Bosons with frustrated hopping on the honeycomb lattice with second neighbours at filling 1/3

Each site of the infinite honeycomb lattice with second neighbours (short bonds to first and long bonds to second neighbours) holds any number of bosons, n = b†b. A site has 3 short bonds and 6 long bonds.
H = Σ_short K_ij + ¼ Σ_long K_ij + Σ u_i, with K_ij = b_i†b_j + h.c. and u = 8n(n − 1).
Bound e, the lowest energy per site at mean density ⟨n⟩ = 1/3.

Bounds and percentage ranges are rounded outwards (lower ends down, upper ends up). Gaps and other percentages come from the printed numbers.

Anderson's bound writes H as a sum of overlapping cluster Hamiltonians h, each at least its lowest level. A chemical potential handles the density: replacing u by v = u + 4.5n shifts e by 1.5. Each h conserves N = Σ n, so small N can be diagonalized (levels at or near the minimum are rounded down, to certified floors). For the tail of large N, h is bounded by a sum of one-site floors, since ±K_ij ≤ n_i + n_j.
A short bond has h = K₁₂ + (2/9)(v₁ + v₂). On |0, 2⟩, |1, 1⟩, |2, 0⟩ it is [50/9, √2, 0; √2, 2, √2; 0, √2, 50/9]. For N = 0…2 the lowest levels are 0, −0.0001, 1.102. For whole n the floor is (16/9)n² − (16/9)n ≥ 0 on each end, so h ≥ 0 for all N.
A long bond has 1/4 times the h of a short bond.
So e ≥ −1.5 + 3/2 × (−0.0001) + 3 × (−0.0001) ≥ −1.501.

Trial states bound e from above. The best Gutzwiller product of one-site states that was found has probabilities P(0), P(1), … ≈ 0.668, 0.330, 0.002, <0.001, … with |⟨b⟩| = 0.50; its phases are optimized over a 8-site cell. From its unrounded amplitudes, on-site energy 0.025 and hopping −0.437 give e ≤ −0.412. Products of clusters of 2 sites, holding 1/3 of the short bonds, give −0.443. Those of 3 and 2 sites, holding 5/12 of the short bonds and 1/12 of the long bonds, give −0.443. Those of 4 sites, holding 1/2 of the short bonds and 1/6 of the long bonds, give −0.451.

In the table, a cluster's bonds first have equal weights within a class, each with its share of its ends. Then each u, n and bond gets its own weight. The chemical potential is optimized for every entry. Sectors up to the listed N are certified one by one. A 4-clique is four mutually bonded sites. Gaps from the reweighted bounds to −0.451 are relative to T = 0.466, the size of the hopping energy in the cluster product.
clusters | sites | N ≤ | states in the largest sector | e ≥ (equal) | e ≥ (reweighted) | gap | seconds
bonds | 2, 2 | 24 | 25 | −1.501 | −1.501 | 225% | 0.3
pairs of adjacent bonds of one class | 3, 3 | 4 | 15 | −1.501 | −1.501 | 225% | 0.08
triangles | 3, 3, 3 | 4 | 15 | −1.174 | −0.751 | 64% | 0.2
4-cliques | 4 | 5 | 56 | −0.674 | −0.584 | 29% | 0.09

Once averaged over the lattice's symmetries, a state has the same ⟨n⟩, ⟨u⟩ and ⟨K⟩ throughout each class, and reweighting exploits that. The optimum of the equally weighted 4-cliques has these uncertified averages:
part | averages | its best share of the class's u or K
α: 1 site of degree 3 | ⟨n⟩ = 0.60, ⟨u⟩ = 0.000 | 0.33
β: 3 sites of degree 3 | ⟨n⟩ = 0.20, ⟨u⟩ = 0.004 | 0.67
3 short bonds α–β | ⟨K⟩ = −0.52 | 1.00
3 long bonds β–β | ⟨K⟩ = 0.14 | 1.00
After reweighting, ⟨u⟩ = 0.000 on sites, ⟨K⟩ = −0.45 on short bonds and ⟨K⟩ = 0.11 on long bonds. Leaving the weights of n or of u unoptimized gives −0.674 or −0.584. With all weights free, also making equivalent sites agree on every P(n) up to n = 4 adds nothing visible. At the reweighted optimum (−0.584) the 4-site cluster has N = 1 and 2 with weights 0.64 and 0.35 (other N have weight 0.01), and P(n) ≈ 0.664, 0.336, <0.001, … on a site of degree 3, against 0.668, 0.331, 0.001, <0.001, … in the cluster product. Thus −0.584 ≤ e ≤ −0.451, and the Gutzwiller bound is too high by 8.3% to 37% of T.

With the hopping scaled by s, using reweighted 4-cliques:
s | e ≥ | Gutzwiller e ≤ | its largest |⟨b⟩|
1/4 | −0.146 | −0.098 | 0.48
1/2 | −0.292 | −0.199 | 0.49
3/4 | −0.438 | −0.304 | 0.49
5/4 | −0.730 | −0.523 | 0.51
3/2 | −0.876 | −0.636 | 0.51
2 | −1.167 | −0.870 | 0.52
As e is concave in s, the true hopping energy at s = 1 is at least (−1.167 + 0.451)/1 = −0.716 and at most (−0.451 + 0.146)/0.75 < −0.406.